Free energy of the face-cubic ferromagnet on the kagome lattice

The infinite kagome lattice has sites A, B and C in each cell (x,y). The bonds are A–B, A–B(−1,0), A–C, A–C(0,−1), B–C, B–C(1,−1) and their translates, where a bare letter means cell 0. Each site has a unit vector along one of the axes X, Y, Z or their opposites x, y, z, and cᵢⱼ is the scalar product of two of them. The Boltzmann weight has a factor (5/3)^cᵢⱼ for each bond. Z sums these weights on a box of N sites with free boundaries. Bound p = lim (ln Z)/N, which is −βf per site.

Bounds are rounded outwards (lower ones down, upper ones up). Gaps and percentages come from the printed numbers.

The best product state found is uniform. Its mean log weight is zero, so its entropy gives p ≥ 1.7917 (Gibbs–Bogoliubov).

Order the sites by y, then x, then letter, and write the weight as a product of one factor W per site, which depends on that site and on a few earlier ones, its shield. Summing over the last site turns its W into a number R(shield), and so on backwards, so each site multiplies Z by between min R and max R. Moving a positive factor from some sites in one W to their translates in another leaves p unchanged, and can make R more even. Each site is numbered 0, and its shield 1, 2, … is the first k of its list.
A: B(−1,0), C(0,−1), C(1,−1), C(−1,0), C(2,−1), C(−2,0)
B: A, C(1,−1), C(2,−1), C(−1,0), C(3,−1), C(−2,0)
C: B, A, C(−1,0), C(2,−1), C(−2,0), C(1,−1)
Shield states are listed up to rotations and reflections of all the spins together.

With nothing moved, only the sites that interact with site 0 matter.
A: W = (5/3)^(c₀₁ + c₀₂), so R(XX) = 25/9 + 4 + 9/25 = 1606/225, R(XY) = 2×5/3 + 2 + 2×3/5 = 98/15, R(Xx) = 6.
B: W = (5/3)^(c₀₁ + c₀₂), so R(XX) = 25/9 + 4 + 9/25 = 1606/225, R(XY) = 2×5/3 + 2 + 2×3/5 = 98/15, R(Xx) = 6.
C: W = (5/3)^(c₀₁ + c₀₂), so R(XX) = 25/9 + 4 + 9/25 = 1606/225, R(XY) = 2×5/3 + 2 + 2×3/5 = 98/15, R(Xx) = 6.
Hence 6 × 6 × 6 ≤ e^(3p) ≤ 1606/225 × 1606/225 × 1606/225, and 1.791 ≤ p ≤ 1.966.

At k = 2, move factors from 1,2 of A to 0,2 of B and 1,2 of C to 0,1 of B.
A: W = (5/3)^(c₀₁ + c₀₂) · (11/12)^c₁₂, so R(XX) = 2.5463 + 4×0.9167 + 0.3300 ≈ 6.543, R(XY) = 2×1.6667 + 2 + 2×0.6000 ≈ 6.533, R(Xx) = 6×1.0909 ≈ 6.545.
B: W = (5/3)^(c₀₁ + c₀₂) · (12/11)^(c₀₁ + c₀₂), so R(XX) = 3.3058 + 4 + 0.3025 ≈ 7.608, R(XY) = 2×1.818 + 2 + 2×0.550 = 6.736, R(Xx) = 6 = 6.000.
C: W = (5/3)^(c₀₁ + c₀₂) · (11/12)^c₁₂, so R(XX) = 2.5463 + 4×0.9167 + 0.3300 ≈ 6.543, R(XY) = 2×1.6667 + 2 + 2×0.6000 ≈ 6.533, R(Xx) = 6×1.0909 ≈ 6.545.
Hence, rounding outwards, 6.533 × 6.000 × 6.533 ≤ e^(3p) ≤ 6.546 × 7.609 × 6.546, and 1.848 ≤ p ≤ 1.930.

At k = 3, move factors from 1,2 of A to 0,2 of B; 1,3 of A to 0,3 of B; 2,3 of A to 3,0 of C; 1,2 of B to 0,3 of A and 1,2 of C to 0,1 of B.
A: W = (5/3)^(c₀₁ + c₀₂) · (11/12)^c₁₂ · (49/50)^(c₁₃ + c₂₃) · (9/8)^c₀₃, so R(XXX) = 6.554, R(XXY) = 6.556, R(XXx) = 2.3567 + 4×0.9545 + 0.3866 ≈ 6.561, R(XYX) = R(XYY) = 1.838 + 1.633 + 2×0.980 + 0.523 + 0.588 = 6.542, R(XYZ) = 6.547, R(XYx) = R(XYy) = 6.554, R(XxX) = R(XxY) = R(Xxx) = 6.561.
B: W = (5/3)^(c₀₁ + c₀₂) · (12/11)^c₀₂ · (50/49)^c₀₃ · (8/9)^c₁₂ · (37/34)^c₀₁, so R(XXX) = 2.991 + 4×0.889 + 0.264 = 6.811, R(XXY) = 6.757, R(XXx) = 2.8726 + 4×0.8889 + 0.2751 ≈ 6.703, R(XYX) = 6.759, R(XYY) = 6.759, R(XYZ) = 6.734, R(XYx) = 6.708, R(XYy) = 6.708, R(XxX) = 6.750, R(XxY) = 6.750, R(Xxx) = 6.751.
C: W = (5/3)^(c₀₁ + c₀₂) · (50/49)^c₀₃ · (34/37)^c₁₂, so R(XXX) = 2.605 + 4×0.919 + 0.324 = 6.605, R(XXY) = 6.559, R(XXx) = 6.515, R(XYX) = R(XYY) = 6.555, R(XYZ) = 6.534, R(XYx) = R(XYy) = 1.633 + 1.667 + 2 + 0.612 + 0.600 = 6.512, R(XxX) = R(XxY) = R(Xxx) = 6.530.
Hence, rounding outwards, 6.541 × 6.703 × 6.512 ≤ e^(3p) ≤ 6.562 × 6.811 × 6.605, and 1.884 ≤ p ≤ 1.896.

Next, arbitrary moved factors are optimized for each side separately, the lower one by a local search. The upper bound is then the Markov entropy decomposition, which replaces the entropy per site by that of a site given its shield. Gaps are relative to Δ = p − 1.7918, the gain over uniformly random states, which is 0.0969 at the midpoint of the best bounds.
k | shield states | p ≥ | p ≤ | gap/Δ | time
2 | 9 | 1.848 | 1.929 | 84% | 0.08 s
3 | 33 | 1.8860 | 1.8914 | 5.6% | 0.1 s
4 | 144 | 1.8872 | 1.8902 | 3.1% | 0.2 s
5 | 708 | 1.88842 | 1.88902 | 0.62% | 0.5 s
6 | 3,744 | 1.88862 | 1.88875 | 0.13% | 21 s

Adding C(1,−1) for A, C(2,−1) for B and C(−1,0) for C at k = 3 divides the gap by 15, while adding C(−1,0) for A, C(−1,0) for B and C(2,−1) for C at k = 4 removes 44% of it. The Bethe approximation, 1.8787, lies 10% of Δ below the best lower bound. At k = 4, the upper bound is 1.966 with nothing moved, no better with one-site factors, 1.8903 with pairs and 1.8902 with triples, as with all factors.

The local distribution that attains the k = 6 upper bound has, uncertified, ⟨cᵢⱼ⟩ = 0.200, against 0 in the product state. With the weight (5/3)^(cᵢⱼ) changed to w^(cᵢⱼ), w = 250/153 gives p ≤ 1.88101 and w = 17/10 gives p ≤ 1.89686. As p is convex in ln w, with slope 2⟨cᵢⱼ⟩, chords to p ≥ 1.88862 prove 0.192 ≤ ⟨cᵢⱼ⟩ ≤ 0.209, averaged over bonds. For the entropy s = p − 2⟨cᵢⱼ⟩ ln(5/3) that means 1.675 ≤ s ≤ 1.693, out of ln 6 = 1.792.